Ground-state energy in 10 dimensions of jellium with the Coulomb repulsion 1/r

Identical classical particles lie in 10 dimensions at mean density 1, with the pair energy v(r) = 1/r. A uniform neutralizing background removes the k = 0 Fourier component. Bound e₀, the infimum of the energy per particle e over all periodic configurations, with any cell and any number of particles in it.

Bounds are rounded outwards (lower ones down, upper ones up). Gaps come from the printed bounds.

The potential is a mixture of Gaussians, v = ∫ exp(−τr²) dμ with dμ = τ^(−1/2) dτ/√π. Each is positive and has a positive transform, so it contributes at least the larger of 0 and [(π/τ)⁵ − 1]/2, before the background is subtracted. So split v at τ = π into the narrow part s = erfc(√π r)/r and the wide part w, with ŵ(k) = ∫₀^π (π/τ)⁵ exp(−π²k²/τ) dμ. Poisson summation gives
e = b + ½ Σ n s(r) + ½ Σ m ŵ(k),
where n is the mean number of partners at distance r, m ≥ 0 is the Bragg intensity at |k| > 0 (1 for each reciprocal vector of a lattice), and transforms use exp(−2πik·x). Both sums are nonnegative, as in Onsager's argument, so e₀ ≥ b = [−ŝ(0) − w(0)]/2 = (−2/9 − 2)/2 = −10/9.

Crystals, with both sums taken over all shells and their tails bounded:
crystal | first two r (n) | ½ Σ n s | first two k (m) | ½ Σ m ŵ | e, at most
D₁₀⁺ | 1.414 (180), 1.581 (512) | 0.0375 | 1.414 (180), 1.581 (512) | 0.0704 | −1.0032
D₁₀* | 1.072 (20), 1.516 (180) | 0.08344 | 1.32 (180), 1.866 (3380) | 0.14384 | −0.8838
A₁₀* | 1.075 (22), 1.442 (110) | 0.0912 | 1.254 (110), 1.774 (1980) | 0.1809 | −0.8390
D₁₀ | 1.32 (180), 1.866 (3380) | 0.06687 | 1.072 (20), 1.516 (180) | 0.24905 | −0.7951
A₁₀ | 1.254 (110), 1.774 (1980) | 0.0780 | 1.075 (22), 1.442 (110) | 0.2700 | −0.7631
ℤ¹⁰ | 1 (20), 1.414 (180) | 0.1513 | 1 (20), 1.414 (180) | 0.5351 | −0.4247

The sums can't both be small. For any radial Schwartz function g, Σ n g(r) − Σ m ĝ(k) = ĝ(0) − g(0), so g ≤ s and ĝ ≥ −ŵ give Cohn and Kumar's bound e₀ ≥ b + [ĝ(0) − g(0)]/2. One shell, the same in r and k, satisfies this identity for every cubic in x = πr² times e⁻ˣ if 2x² − 21x + 42 = 0 and n = m = eˣ/((2/5)x − 1). The larger root is x = 7.812, so r = 1.5769 and n = 1162.2. A cubic can thus gain at most (1162.2/2)(4.9014×10⁻⁵ + 8.4012×10⁻⁵), which rounds up to 0.0774. With x = πr² and y = πk², the transform takes x, x², x³ times e⁻ˣ to 5 − y, 30 − 12y + y², 210 − 126y + 21y² − y³ times e⁻ʸ. So
g = (−0.1372 − 0.004273x + 0.0151x² − 0.001324x³) e⁻ˣ has
ĝ = (0.016395 − 0.010103y − 0.012704y² + 0.001324y³) e⁻ʸ.
Interval arithmetic proves both inequalities for this pair, which gains 0.0767975: e₀ ≥ −1.035.

Optimized polynomials, verified in the same way. Gaps are relative to the correlation energy, 1.003, by which the upper bound undercuts the 0 of uncorrelated particles. The shells (uncertified) are the first with a weight over 0.001 in the relaxed optimum, the cheapest n, m ≥ 0 that obey Poisson's formula to that degree. No configuration need have them.
degree | r (n) | k (m) | lower bound | gap | seconds
3 | 1.577 (1162) | 1.577 (1162) | −1.0339 | 3.1% | 0.06
7 | 1.521 (723), 2.153 (1.64×10⁴) | 1.521 (723), 2.152 (1.64×10⁴) | −1.0194 | 1.6% | 0.08
11 | 1.509 (649), 2.086 (10338) | 1.509 (649), 2.086 (10338) | −1.0163 | 1.3% | 0.1
19 | 1.505 (626), 2.062 (8640) | 1.505 (626), 2.062 (8640) | −1.0153 | 1.2% | 0.1
31 | 1.504 (624), 2.06 (8465) | 1.505 (624), 2.06 (8465) | −1.0153 | 1.2% | 0.3
So −1.0153 ≤ e₀ ≤ −1.0032.

On the D₁₀⁺ crystal, the slack n (s − g)/2 or m (ŵ + ĝ)/2 of the last g is shared as 26.6% at r = 1.414, 12.4% at r = 1.581, 1.9% at r = 2, 38.0% at k = 1.414, 15.5% at k = 1.581, 2.1% at k = 2 and 3.5% farther out.